Lower bounds from spin-reflection positivity for an acyclic C₁₂H₁₄ non-Kekulé diradical in the Hubbard model

The molecule is C₁₂H₁₄, with the SMILES [CH2]C(=C)C=CC=C(C=C)C([CH2])=C. Its 12 carbons, numbered in that order, have one π orbital each, and the 11 bonds are 1–2–3, 4–5–6–7–8–9, 10–11, 2–4, 7–10 and 10–12. The Hamiltonian is H = −t Σ hᵢⱼ + U Σ nᵢ↑nᵢ↓, where hᵢⱼ = Σσ (c†ᵢσ cⱼσ + h.c.) hops along a bond. Here t = 1 and U = 6, so energies are in units of t.

E(M) is the lowest energy of this finite lattice model with 12 π electrons and Sᶻ = M, that is, with total spin at least M. We certify these energies and the spin gap.

Bounds are rounded outwards (lower ones down, upper ones up), unless marked ≈. Differences and percentages come from the printed numbers, and errors marked < are rounded up.

Atoms 1, 3, 4, 6, 8 and 10 form one sublattice, against six in the other, and we start from half the difference, M = 0. Exchange particles and holes for the down spins, with a sign on one sublattice. A state becomes a 924×924 matrix W, indexed by the occupations a of six up electrons and b of six down holes. H acts as L(W) = TW + WT + D∘W, where T is the spinless hopping, ∘ multiplies entries, and D(a, b) = 36 − 6a·b. The cross term is minus a Gram matrix.

Replacing a Hermitian W by |W| can't raise that term and changes no other, so some lowest state has W₀ ⪰ 0 (Lieb). If W ≻ 0 and L(W) ⪰ eW, then E(0) tr(W₀W) = tr(W₀L(W)) ≥ e tr(W₀W). This matrix form of Barta's bound needs only 924×924 factorizations for 853,776 amplitudes. The Hückel levels are ±2.139, ±1.858, ±1.281, ±1.097, ±0.358 and 0 (twice). W = 1 has L(W) = 2T, so the lowest six give e ≈ 2×(−6.733) = −13.466. The best determinant found gives −3.54621 and a converged Lanczos vector −4.53286. Errors below are measured from the latter, as shares of the correlation energy between the two, 0.98665.

The matrix exp(−βT) is a projected spin-density-wave state, and multiplying its entries by exp(−gD), a Gutzwiller factor, keeps it positive. With tr W² = 1 and δ = 10⁻⁷ added to the diagonal, the largest e and the Rayleigh quotient bracket E(0) (a dash is below −100):

β | g = 0 | g = 0.05 | g = 0.1 | g = 0.2 | g = 0.3
0.15 | [−8.6, −2.7] | [−9.7, −2.1] | [−10.5, −1.7] | [−11.8, −1.0] | [−12.5, −0.5]
0.3 | [−6.6, −3.75] | [−6.9, −3.4] | [−8.2, −2.9] | [−10.2, −1.8] | [−11.6, −1.0]
0.4 | [−18, −3.74] | [−5.7, −3.84] | [−7.0, −3.4] | [−9.4, −2.3] | [−11.0, −1.4]
0.7 | [−89, −2.3] | [−21, −3.73] | [−6.2, −4.15] | [−7.5, −3.3] | [−9.7, −2.1]
1.5 | [–, 0.9] | [−52, −1.8] | [−18, −3.53] | [−7.5, −4.14] | [−8.4, −3.0]
3 | [–, 2.4] | [−68, −0.6] | [−29, −2.7] | [−13.1, −4.01] | [−10.8, −3.2]

The best lower bound here, at β = 0.4 and g = 0.05, errs by 118%, and the best upper bound, at β = 0.7 and g = 0.1, by 39%. Lanczos vectors grown from W = 1 needn't be positive, so δ is tuned for their lower bounds.

steps | least eigenvalue of W | δ | E(0) ≥ | error | E(0) ≤ | error
4 | −0.006 | 0.03 | −6.54 | 203% | −3.854 | 69%
8 | −0.008 | 0.03 | −7.24 | 274% | −4.375 | 16%
12 | −0.006 | 0.03 | −8.75 | 427% | −4.483 | 5.1%
16 | −0.002 | 0.01 | −8.32 | 384% | −4.513 | 2.0%
24 | −8×10⁻⁴ | 0.003 | −7.72 | 323% | −4.5296 | 0.33%
32 | −2×10⁻⁴ | 0.001 | −6.08 | 157% | −4.53243 | 0.044%
48 | −10⁻⁵ | 3×10⁻⁵ | −5.16 | 64% | −4.53286 | <0.002%

After 130 Lanczos steps, W's eigenvalues begin 0.401, 0.401, 0.222, 0.222 and 0.177. With δ = 10⁻⁹ it proves −4.53288 ≤ E(0) ≤ −4.53286, in 15 s. Other sectors go the same way.

M | size of W | free electrons | E(M) ≥ | E(M) ≤ | E(M) − E(M − 1)
0 | 924 | −13.466 | −4.5329 | −4.5328 | –
1 | 792 | −13.466 | −4.5178 | −4.5177 | [0.0150, 0.0152]
2 | 495 | −12.750 | −4.3177 | −4.3176 | [0.2000, 0.2002]
3 | 220 | −10.556 | −3.5675 | −3.5674 | [0.7501, 0.7503]
4 | 66 | −7.994 | −2.6997 | −2.6996 | [0.8677, 0.8679]
5 | 12 | −4.278 | −1.4301 | −1.4300 | [1.2695, 1.2697]
6 | 1 | 0.000 | 0.0000 | 0.0000 | [1.4300, 1.4301]

So the ground state is a singlet, and the lowest state of higher spin is 0.0150 to 0.0152 above it, against 0.000 for free electrons.